A nuclear rotor with a frozen quasiparticle at spin 41/2: bounds from sums of squares

A rigid core with rotational constants a_k = 1, 2, 6 carries a fixed angular momentum j = (0, 0, 9/2). Its energy is Σ a_k (S_k − j_k)², less the constant 121.5. On the 42 states of S = 41/2, with [S_x, S_y] = iS_z,
H = S_x² + 2 S_y² + 6 S_z² − 54 S_z.
Bound the lowest eigenvalue E.

Bounds are rounded outwards (lower ones down, upper ones up). Gaps and percentages come from the printed numbers, unless stated otherwise.

A coherent state along the unit vector n has ⟨S_x²⟩ = 410 n_x² + 10.25, so ⟨H⟩ = 410 n_x² + 820 n_y² + 2460 n_z² − 1107 n_z + 92.25. At n = (√0.9271, 0, 0.27), E ≤ 352.9. At the unrounded minimum the curvatures of ⟨H⟩/S are 40.00 and 185.4, so harmonic fluctuations would lower its 352.80 by (√185.4 − √40.00)²/4, to 339.51 (uncertified). With m the projection on the unrounded best n, the states m = 39/2 and 37/2 lie 113 and 221 above m = 41/2, and |⟨41/2|H|37/2⟩| ≈ 52.1. Mixing m ≥ 37/2 gives E ≤ 341.09, m ≥ 33/2 gives E ≤ 339.20, m ≥ 25/2 gives E ≤ 338.79 and m ≥ 9/2 gives E ≤ 338.77.

Berezin–Lieb. H is an integral over coherent-state projectors, which resolve the identity, of a function found by S_x → 21.5 n_x and S_x² → 21.5·22 n_x² − 10.75. So E is at least that function's minimum on the sphere. The function is 473 n_x² + 946 n_y² + 2838 n_z² − 1161 n_z − 96.75. Adding −473 (n² − 1) and completing squares, E ≥ −96.75 + 473 − 580.5²/2365 ≥ 233.7.

Real squares. Adding −1 times the Casimir S_x² + S_y² + S_z² = 440.75 gives H − 440.75 = S_y² + 5 S_z² − 54 S_z. Completing each square, E ≥ 440.75 − 27²/5 ≥ 294.9. Equality would need the sharp values S_y = 0 and S_z = 5.4, against ΔS_x ΔS_y ≥ |⟨S_z⟩|/2 = 2.7. Complex squares A†A, with A linear in the spin, could also use the commutators, but here the best of them give only 294.96.

Diagonalization gives E ≤ 338.7685, which is about 14.0 below the best coherent state's 352.80. Gaps are shares of that 14.0. The harmonic estimate is too high by 5.3%. The best sums of squares of polynomials of degree d in the spin give these bounds, beside the (uncertified) moments of their dual solutions. Each row has its own certificate, which isn't printed.
d | operators | E ≥ | gap | ⟨S_x²⟩ | ⟨S_y²⟩ | ⟨S_z²⟩ | ⟨S_z⟩ | time
1 | 4 | 294.9677 | 313% | 411.58 | 0.02 | 29.15 | 5.40 | 20 ms
2 | 9 | 338.0994 | 4.8% | 383.89 | 23.09 | 33.77 | 5.46 | 50 ms
3 | 16 | 338.7637 | 0.034% | 384.21 | 22.44 | 34.09 | 5.46 | 0.2 s
4 | 25 | 338.7682 | 0.0021% | 384.22 | 22.43 | 34.10 | 5.46 | 0.4 s
exact | – | 338.7684 | – | 384.23 | 22.43 | 34.10 | 5.46 | –

For other spins, with the linear terms multiplied by S/20.5, the energy, that scale and each method's gap are below. The row S = 41/2 uses the figures above, and the others unrounded ones.
S | E ≤ | scale | Berezin–Lieb | real squares | d = 1 | d = 2
5 | 31.6 | 3.81 | 722% | 268% | 268% | 19%
10 | 96.5 | 7.05 | 747% | 300% | 299% | 9.8%
41/2 | 338.8 | 14.0 | 750% | 313% | 313% | 4.8%
41 | 1226.9 | 27.7 | 747% | 317% | 317% | 2.3%
82 | 4649.7 | 55.2 | 746% | 320% | 320% | 1.2%